Weighted clusters for the spin-1 Heisenberg model with single-ion anisotropy on a partly diamond-decorated trellis lattice, J = (1, 1, 1, 1), Δ = 1, D = −0.5

Spins 1 sit on the infinite trellis lattice with each bond of one kind replaced by a bonded pair of sites, each joined to both its ends. Its 2D cell has four sites (A1, A2, B1, B2), and A1(1,0) is A1 shifted by (1,0) cells. Each cell's nine bonds form four symmetry classes:
class 1, J₁ = 1: A1–A1(1,0), A2–A2(1,0) (original bonds, making chains)
class 2, J₂ = 1: A1–A2(0,−1), A1–A2(1,−1) (original bonds, making chains)
class 3, J₃ = 1: A1–B1, A1–B2, A2–B1, A2–B2 (making squares)
class 4, J₄ = 1: B1–B2 (making dimers)
H = Σ J (SˣᵢSˣⱼ + SʸᵢSʸⱼ + Δ SᶻᵢSᶻⱼ) + D Σ (Sᶻᵢ)² counts each bond once, with Δ = 1, D = −0.5 and ħ = 1. Bound the ground-state energy per site, e.

Bounds are rounded outwards (lower ones down, upper ones up). Gaps and percentages come from the printed numbers.

Let t₁, t₂, t₃, t₄ be the means of ⟨SˣSˣ + SʸSʸ⟩ over each class, z₁, z₂, z₃, z₄ those of ⟨SᶻSᶻ⟩ over each class and q(A), q(B) those of ⟨(Sᶻ)²⟩ over each letter's sites. Then e = 0.5 t₁ + 0.5 t₂ + t₃ + 0.25 t₄ + 0.5 z₁ + 0.5 z₂ + z₃ + 0.25 z₄ − 0.25 q(A) − 0.25 q(B). One bond splits by its total Sᶻ, with levels −2, 1, −1, −1, 1, 1. (Sᶻ)² is 0 or 1. Term by term, e ≥ −(9/4) × 2 − 0.5 = −5.0000.

Any state bounds e from above. These repeat a unit along the given cell vectors, perhaps with commuting or disjoint gates on top, so that interval arithmetic can evaluate them on the infinite lattice.
optimized unit | repeated by | e ≤
eight unentangled spins | (2,0) (1,−1) | −1.75 + 10⁻⁶
two 8-site clusters | (2,0) (1,−2) | −1.9633
two 8-site clusters joined by two 3-site and one 2-site gate | (3,1) (1,−1) | −1.9999

For Anderson's cluster bound, spread one cell's total couplings, 2 for t₁, 2 for t₂, 4 for t₃, 1 for t₄, 2 for z₁, 2 for z₂, 4 for z₃, 1 for z₄, −1 for q(A) and −1 for q(B), over the matching terms in a cluster, to make an operator W. Averaged over its symmetry copies, ⟨W⟩ = 4e in the ground state, so e ≥ λ/4 for its lowest eigenvalue λ. The weights can be tuned, and other terms added with weights that cancel over equivalent places, since neither changes that average. These are four of 15 clusters tried with tuned weights, each the best trade-off of bound and simplicity in its size range, except III, picked as a weaker contrast:
I, a triangle with three of its five neighbours: A2, B1, B2, A1, A2(−1,0), A1(−1,1)
II, A1 with its six neighbours: A1, A2(0,−1), A2(1,−1), A1(1,0), A1(−1,0), B1, B2
III, A1 with four of its six neighbours and two further sites: A1, B1, B2, A1(1,0), A1(−1,0), A2(−1,−1), A2(2,−1)
IV, A1 with its six neighbours and two further sites: A1, A2(0,−1), A2(1,−1), A1(−1,0), A1(1,0), B1, B2, A2, A2(−1,−1)

The table has certified lower bounds on e, with the number of free weights in brackets. The gap is from a row's best bound to the best trial state's energy, relative to 1.6666, that state's depth below the infinite-temperature energy −1/3.
cluster | sites | bonds by class | equal weights | tuned weights | added pair terms | added three-site terms | gap | seconds
I | 6 | 1+2+4+1 | −2.3465 | −2.2184 (7) | −2.2124 (9) | −2.2103 (18) | 13% | 1
II | 7 | 3+4+2+1 | −2.3244 | −2.1495 (6) | −2.1445 (8) | −2.1300 (22) | 7.8% | 2
III | 7 | 2+2+2+1 | −2.8748 | −2.8744 (2) | none free | none free | 52% | 0.8
IV | 9 | 4+5+4+1 | −2.3425 | −2.1206 (22) | −2.1037 (51) | not run | 6.2% | 30
On IV, tuned weights close 65% of the gap from −2.3425 and added pair terms 4.9%. The 6 sites of I beat the 7 of III by 0.6641.

Number the sites of II from 1 to 7. Each row's terms share its weight evenly.
for | terms | equal weight | mean in a ground state of that W | tuned weight
t₁ | 1–4, 1–5 | 4/3 | −0.174 | 1.89
t₁ | 2–3 | 2/3 | −0.989 | 0.11
t₂ | 1–2, 1–3 | 1 | 0.026 | 1.51
t₂ | 2–5, 3–4 | 1 | −0.937 | 0.49
t₃ | 1–6, 1–7 | 4 | −0.725 | 4
t₄ | 6–7 | 1 | 0.274 | 1
z₁ | 1–4, 1–5 | 4/3 | −0.416 | 1.93
z₁ | 2–3 | 2/3 | −0.443 | 0.07
z₂ | 1–2, 1–3 | 1 | 0.073 | 1.05
z₂ | 2–5, 3–4 | 1 | −0.378 | 0.95
z₃ | 1–6, 1–7 | 4 | −0.725 | 4
z₄ | 6–7 | 1 | 0.725 | 1
q(A) | 1 | −0.2 | 0.777 | −1.06
q(A) | 2, 3 | −0.4 | 0.655 | −0.17
q(A) | 4, 5 | −0.4 | 0.637 | 0.23
q(B) | 6, 7 | −1 | 0.869 | −1
Equal weights let t₂ be −0.937 on 2–5 but 0.026 on the equivalent 1–2. Tuning gives these two terms the weights 0.25 and 0.76, and both means become −0.202 in a mixture of the tuned W's lowest states. For total Sᶻ = 0, 1, 2, 3, 4, W's lowest levels are −8.5011, −8.5972, −8.5998, −8.5983, −8.4819, and no other sector goes below the least of them. With these rounded weights, interval Cholesky factorization proves W ≥ −8.5999, so e ≥ −2.1500. The table's −2.1495 comes from a separate certificate, with the weights tuned to seven decimals.

That optimum still tells apart operators that the lattice makes equivalent. Added terms equalize the set below, the best of up to four tried, using one of the two further free weights.
added terms | mean beforehand | weight
(Sᶻ₁)²(Sᶻ₂)², (Sᶻ₁)²(Sᶻ₃)² | 0.639 | 0.768
(Sᶻ₃)²(Sᶻ₄)², (Sᶻ₂)²(Sᶻ₅)² | 0.606 | −0.768
The 16 earlier weights are now 1.926, 0.074, 1.477, 0.523, 4, 1, 1.915, 0.085, 1.065, 0.935, 4, 1, −1.839, −0.082, 0.921, −1. With this rounding, W ≥ −8.5788, so e ≥ −2.1447, a gain of 0.0053. The table's −2.1445 comes from a separate certificate, with all eight free weights tuned to seven decimals.

The best lower bound is the table's entry for IV with added pair terms, whose certificate isn't printed. So −2.1037 ≤ e ≤ −1.9999, which is 0.2499 to 0.3537 below the unentangled state's −1.75.
uncertified mean | optimum of cluster IV | best trial state | difference × coefficient in e
t₁ | −0.4432 | −0.1995 | 0.1219
t₂ | −0.1829 | −0.0812 | 0.0509
t₃ | −0.6436 | −0.3947 | 0.2489
t₄ | 0.3764 | 0.1467 | −0.0574
z₁ | −0.5701 | −0.7962 | −0.1131
z₂ | −0.0822 | −0.0056 | 0.0383
z₃ | −0.6623 | −0.8570 | −0.1947
z₄ | 0.6112 | 0.8530 | 0.0605
q(A) | 0.7895 | 0.8994 | −0.0275
q(B) | 0.8321 | 0.9283 | −0.0241
The last column adds up to 0.1037, which differs from cluster IV's gap of 0.1038 owing to rounding.

Retuning cluster II, without added terms, at other values of D gives these bounds, beside some of its uncertified means:
D | e ≥ | q(A) | q(B)
−1.1 | −2.6738 | 0.86 | 0.93
−0.9 | −2.4953 | 0.85 | 0.92
−0.7 | −2.3202 | 0.83 | 0.90
−0.3 | −1.9855 | 0.76 | 0.83
−0.1 | −1.8329 | 0.70 | 0.74
0.3 | −1.5862 | 0.58 | 0.48
Used as a trial state at another D, the original ground state has energy e + (0.5 q(A) + 0.5 q(B))(D + 0.5), which can't be below that row's bound. Since e ≤ −1.9999, D = 0.3 gives 0.5 q(A) + 0.5 q(B) ≥ (−1.5862 + 1.9999)/0.8 ≥ 0.517.